Cutting a C₁₃H₁₃ cation with one hexagon into fragments: lower bounds in the Hubbard model

The neutral parent is C₁₃H₁₃, with the SMILES [CH2]C(=C)C1=C(C=C)C=CC(=C)C1=C. Its 13 carbons, numbered in that order, have one π orbital each, and the 13 bonds are 1–2–3, 4–5–6–7, 8–9–10–11, 12–13, 2–4, 4–12, 5–8 and 10–12. The Hamiltonian is H = −t Σ hᵢⱼ + U Σ nᵢ↑nᵢ↓, where hᵢⱼ = Σσ (c†ᵢσ cⱼσ + h.c.) hops along a bond. Here t = 1 and U = 3, so energies are in units of t.

We bound E₀, the lowest energy of this finite lattice model with 12 π electrons, using interacting pieces of at most six atoms.

Bounds are rounded outwards (lower ones down, upper ones up), unless marked “about”. Gaps and percentages come from the printed numbers.

From above, the best determinant found, with Sᶻ = 1, gives −8.247 and a matrix-product state of bond dimension 200 gives E₀ ≤ −9.578, with a hopping energy of −13.5. For a lower bound, put xᵢ = nᵢ − 1 and qᵢ = xᵢ²/2. Since Σxᵢ = −1, the on-site terms equal 3Σqᵢ − 1.5, and any multiple μ(Σxᵢ + 1) can be subtracted. If H is cut into pieces, E₀ is at least the sum of their lowest eigenvalues, each taken over all electron numbers N and spins S (Anderson's bound).

Start with the bonds. Each term is shared equally among those of the 13 pieces that contain it. Here μ = −1.8, which leaves a constant of 0.3. Like pieces share a row.

piece | how many | N, S | energy ≥
−h₁₂ + 3q₁ + q₂ + 1.8x₁ + 0.6x₂ | 4 | 2, 0 | −1.363
−h₂₄ + q₂ + q₄ + 0.6(x₂ + x₄) | 4 | 2, 0 | −1.562
−h₅₆ + q₅ + 1.5q₆ + 0.6x₅ + 0.9x₆ | 3 | 2, 0 | −1.482
−h₆₇ + 1.5q₆ + 3q₇ + 0.9x₆ + 1.8x₇ | 1 | 2, 0 | −1.232
−h₈₉ + 1.5(q₈ + q₉) + 0.9(x₈ + x₉) | 1 | 2, 0 | −1.387

So E₀ ≥ 0.3 − 4×1.363 − 4×1.562 − 3×1.482 − 1.232 − 1.387 = −18.465. The pieces' ground states disagree: ⟨q₆⟩ is 0.144 in {6, 7} but 0.179 in {5, 6} (the symmetry-averaged trial state has 0.141). Moving a little of a term to the piece where it contributes the higher energy raises the sum.

The next table tunes the shares, then adds a free-electron piece that spans the whole graph (its minimum is −Σ|one-electron levels|), and then lets overlapping pieces trade terms Sᵢ·Sⱼ, xᵢxⱼ and longer hops that cancel in the sum. Each entry has its own tuned μ. A piece that lies inside a larger one is dropped. A linking piece is a bond that those rings miss, with its neighbours if that makes at most six.

pieces | how many | atoms in each | equal | tuned | free piece | trades | gap/hopping energy | seconds
bonds | 13 | 2 | −18.46 | −18.23 | −13.29 | −13.29 | 27% | 3.2
stars (an atom and its neighbours) | 8 | 3–4 | −11.50 | −10.73 | −10.73 | −10.65 | 7.9% | 4.2
connected triples | 18 | 3 | −13.28 | −12.55 | −11.79 | −11.70 | 16% | 7.3
hexagons with linking pieces | 5 | 4–6 | −11.16 | −10.40 | −10.40 | −10.22 | 4.8% | 15
connected sets of four | 28 | 4 | −13.41 | −10.64 | −10.64 | −10.49 | 6.8% | 24
bonds with all their neighbours | 8 | 4–6 | −11.62 | −10.35 | −10.35 | −10.11 | 3.9% | 46

For the bonds with all their neighbours, the three steps remove 62%, 0% and 12% of the equal shares' gap. Without the free piece, the tuned bonds do worse than simply dropping U, which gives about −15.62.

Here is a whole certificate on the bonds with all their neighbours, with the shares from the column “tuned” rounded. Here μ = −0.75, which leaves a constant of −0.75. One piece is left with no terms. A piece's slack is its mean in the trial state less its bound.

piece | copies | N, S | energy ≥ | slack
−(h₁₂ + h₂₃) − 0.95h₂₄ − 0.35h₄₅ − 0.3h₄,₁₂ + 3(q₁ + q₂ + q₃) + 1.75q₄ + 0.15q₅ + 0.1q₁₂ + 0.75(x₁ + x₂ + x₃) + 0.4x₄ + 0.05x₅ | 1 | 6, 0 | −2.507 | 0.182
−0.05h₂₄ − 0.1(h₄₅ + h₁₀,₁₂) − 0.25(h₄,₁₂ + h₁₂,₁₃) + 0.45q₄ + 0.05q₅ + 0.75q₁₂ + 0.8q₁₃ + 0.1x₄ + 0.2(x₁₂ + x₁₃) | 1 | 5, 1/2 | −0.557 | 0.065
−0.35(h₄₅ + h₅₈) − 0.85h₅₆ − h₆₇ + 0.35q₄ + 1.9q₅ + 2.9q₆ + 3q₇ + 0.4q₈ + 0.1x₄ + 0.4x₅ + 0.75(x₆ + x₇) + 0.05x₈ | 1 | 5, 1/2 | −1.923 | 0.146
−0.2(h₄₅ + h₈₉) − 0.15h₅₆ − 0.35h₅₈ + 0.15q₄ + 0.75q₅ + 0.1q₆ + 0.85q₈ + 0.25q₉ + 0.05x₄ + 0.2(x₅ + x₈) + 0.1x₉ | 1 | 5, 1/2 | −0.735 | 0.097
−0.45(h₄,₁₂ + h₁₀,₁₁) − 0.3h₉,₁₀ − 0.65h₁₀,₁₂ − 0.75h₁₂,₁₃ + 0.3q₄ + 0.2q₉ + 1.35q₁₀ + 1.3q₁₁ + 2q₁₂ + 2.2q₁₃ + 0.1x₄ + 0.05x₉ + 0.35(x₁₀ + x₁₁) + 0.5x₁₂ + 0.55x₁₃ | 1 | 5, 1/2 | −1.887 | 0.109
−0.3h₅₈ − 0.55h₈₉ − 0.2h₉,₁₀ + 0.15(q₅ + q₁₀) + 1.5q₈ + 1.35q₉ + 0.1x₅ + 0.3x₈ + 0.25x₉ + 0.05x₁₀ | 1 | 4, 0 | −0.873 | 0.122
−0.25(h₈₉ + h₁₀,₁₂) − 0.5h₉,₁₀ − 0.55h₁₀,₁₁ + 0.25q₈ + 1.2q₉ + 1.5q₁₀ + 1.7q₁₁ + 0.15q₁₂ + 0.2x₈ + 0.35(x₉ + x₁₀) + 0.4x₁₁ + 0.05x₁₂ | 1 | 4, 0 | −1.156 | 0.088

So E₀ ≥ −0.75 − 2.507 − 0.557 − 1.923 − 0.735 − 1.887 − 0.873 − 1.156 = −10.388. The slacks add up to 0.809, which is this certificate's gap up to rounding, and 22% of that lies in the piece on {1, 2, 3, 4, 5, 12}. The best entry in the table of all the cuts gives −10.11 ≤ E₀ ≤ −9.578.